A bulk donor with Rashba coupling, in an in-plane Zeeman field

In effective atomic units, H = ½p² + 0.4(σ_xp_y − σ_yp_x) − 0.2σ_x − 1/r, with Pauli matrices σ. Enclose E, the lowest level with odd parity under x → −x combined with σ_x and even parity in z, in the 3D continuum.

Bounds are rounded outwards (lower ones down, upper ones up), and each ε up to which W ≥ 0 is proved is rounded down. Gaps and percentages come from the printed numbers.

Without the attraction, H₀ has the lowest band ½p² − √((0.4p_y − 0.2)² + (0.4p_x)²). At its minimum the spin lies along the field, and the energy is E₀ = −0.4²/2 − 0.2 = −0.28. Below, a label (m, spin) stands for its normalized projection on the mirror sector, so that m = 0 with ↑ has the spinor (|↑⟩ − |↓⟩)/√2.

Absorbing the coupling into a matrix gauge field costs at most (0.16 + 0.16)/2, so the diamagnetic inequality gives E ≥ −0.5 − 0.16 − 0.2 = −0.86. Giving 0.355p² to the attraction puts its lowest level in this sector, n = 1, at −0.5/0.71. Then the band of H₀ − 0.355p² starts at −0.4²/0.58 − 0.2 = −69/145. Together, E ≥ −1.1801. From above, the trial function e^(−λr) with nℓ, m, spin = 1s, 0, ↑ has ⟨H⟩ = 0.5λ² − λ + 0.2, and λ = 1 gives E ≤ −0.3.

To prove E ≥ ε, show that H − ε has no negative eigenvalue. For a share t of the kinetic energy, write H − ε = [t(p² + λ²)/2 − 1/r] + W. The bracket is diagonal in the Sturmians, which are Coulomb functions with the common exponent λ and ⟨1/r⟩ = 1. Its entries are tλn − 1, with n = radial nodes + ℓ + 1, so only the first few are negative. If W ≥ 0, then W ≥ WP(PWP)⁻¹PW for any projector P (Aronszajn), and with P on a few Sturmians that leaves a finite matrix. For one function φ, with w = ⟨s, Wφ⟩ on each Sturmian s, the determinant changes sign, so that one negative eigenvalue is lifted, if ⟨φ, Wφ⟩ + Σw²/(tλn − 1) < 0. Sturmians left out of a table have w = 0.

Take t = 0.57, λ = 1.1 and ε = −0.74. Then the band of H₀ − 0.285p² starts at −0.4²/0.86 − 0.2 = −83/215. That is at least ε + tλ²/2 = −0.39515, so W ≥ 0. For the single Sturmian φ with nℓ, m, spin = 1s, 0, ↑,
  Wφ = [0.473/r + 0.135 + 0.4(σ_xp_y − σ_yp_x) − 0.2σ_x]φ.
The table has each operator's element between s and φ at λ = 1. By scaling, w is their sum with the weights 0.135/1.1 ≈ 0.12273, 0.4 and −0.2/1.1 ≈ −0.18182, plus 0.473 for s = φ.
s (nℓ, m, spin) | overlap | σ_xp_y − σ_yp_x | σ_x | w | tλn − 1 | w²/(tλn − 1)
1s, 0, ↑ | 1 | 0 | −1 | 0.7776 | −0.373 | −1.621
2s, 0, ↑ | −√2/2 | 0 | √2/2 | −0.2153 | 0.254 | 0.1825
2p, 1, ↓ | 0 | −1 | 0 | −0.4000 | 0.254 | 0.6299
The last column and ⟨φ, Wφ⟩ = 0.7776 add up to −0.031 < 0. That lifts the bracket's only negative entry, so E ≥ −0.74.

Now P takes all Sturmians with n ≤ N. The upper bound is Rayleigh–Ritz's in the same shells, with its own λ, and both are checked in interval arithmetic.
N | functions | λ | t | lower | upper | gap/binding | seconds, given λ
1 | 1 | 1.1 | 0.57 | −0.74 | −0.30 | 1.8 | 0.01
2 | 4 | 1 | 0.46 | −0.582 | −0.504 | 0.31 | 0.009
3 | 10 | 1 | 0.4 | −0.5357 | −0.5271 | 0.034 | 0.009
5 | 35 | 1 | 0.39 | −0.530700 | −0.530611 | 3.6e-4 | 0.01
7 | 84 | 1 | 0.39 | −0.53065812 | −0.53065734 | 3.1e-6 | 0.02
10 | 220 | 1 | 0.39 | −0.53065776888 | −0.53065776838 | 2.0e-9 | 0.1
The binding energy obeys 0.25065776838 ≤ E₀ − E ≤ 0.25065776888, and relative gaps use its lower end. The earlier lower bounds fall short of the best upper one by 131% (diamagnetic inequality), 259% (shared kinetic energy) and 84% (one-function projection).

Perturbation theory from −1/2 adds 0.2 at first order, and −0.16 (ℓ = 1) at second order. Its total, −0.4600, is above the best upper bound by 28% of the binding energy.

Keeping only the lowest angular momenta, at N = 5 and the same λ, with t searched afresh:
max ℓ | its weight in ψ at N = 10 (uncertified) | lower | upper
0 | 0.4873 | −0.72 | −0.30
1 | 0.4496 | −0.575 | −0.508
2 | 0.0573 | −0.5338 | −0.5286
3 | 0.0053 | −0.53097 | −0.53044

At N = 5 and λ = 1, a small t leaves more Sturmians with tλn < 1, and a large t makes W ≥ 0 fail sooner:
t | 1/(tλ) | W ≥ 0 is proved up to ε = | lower
0.04 | 25.0 | −0.3034 | none found
0.1 | 10.0 | −0.3389 | none found
0.2 | 5.00 | −0.4000 | −0.53139
0.39 | 2.56 | −0.5262 | −0.530700
0.69 | 1.45 | −0.8031 | −0.804

The best Ritz function's moments (uncertified), with the first trial's in brackets, are ⟨1/r⟩ ≈ 0.782 (1.00), ⟨r⟩ ≈ 2.05 (1.50), ⟨σ_xp_y − σ_yp_x⟩ ≈ −0.750 (0) and ⟨σ_x⟩ ≈ −0.0521 (−1.00).

Other levels, bounded the same way:
sector | level | lower | upper | level − E ≥ | ≤
even mirror parity, even in z | 1 | −0.82023 | −0.82022 | −0.28958 | −0.28956
even mirror parity, odd in z | 1 | −0.41675 | −0.41674 | 0.11390 | 0.11392
odd mirror parity, odd in z | 1 | −0.35060 | −0.35059 | 0.18005 | 0.18007

Varying the Zeeman field:
Zeeman field | E₀ | binding at least | at most
0 | −0.08 | 0.56280 | 0.56281
0.1 | −0.18 | 0.38901 | 0.38902
0.2 | −0.28 | 0.25065 | 0.25066
0.4 | −0.48 | 0.16219 | 0.16220
0.8 | −0.88 | 0.14086 | 0.14087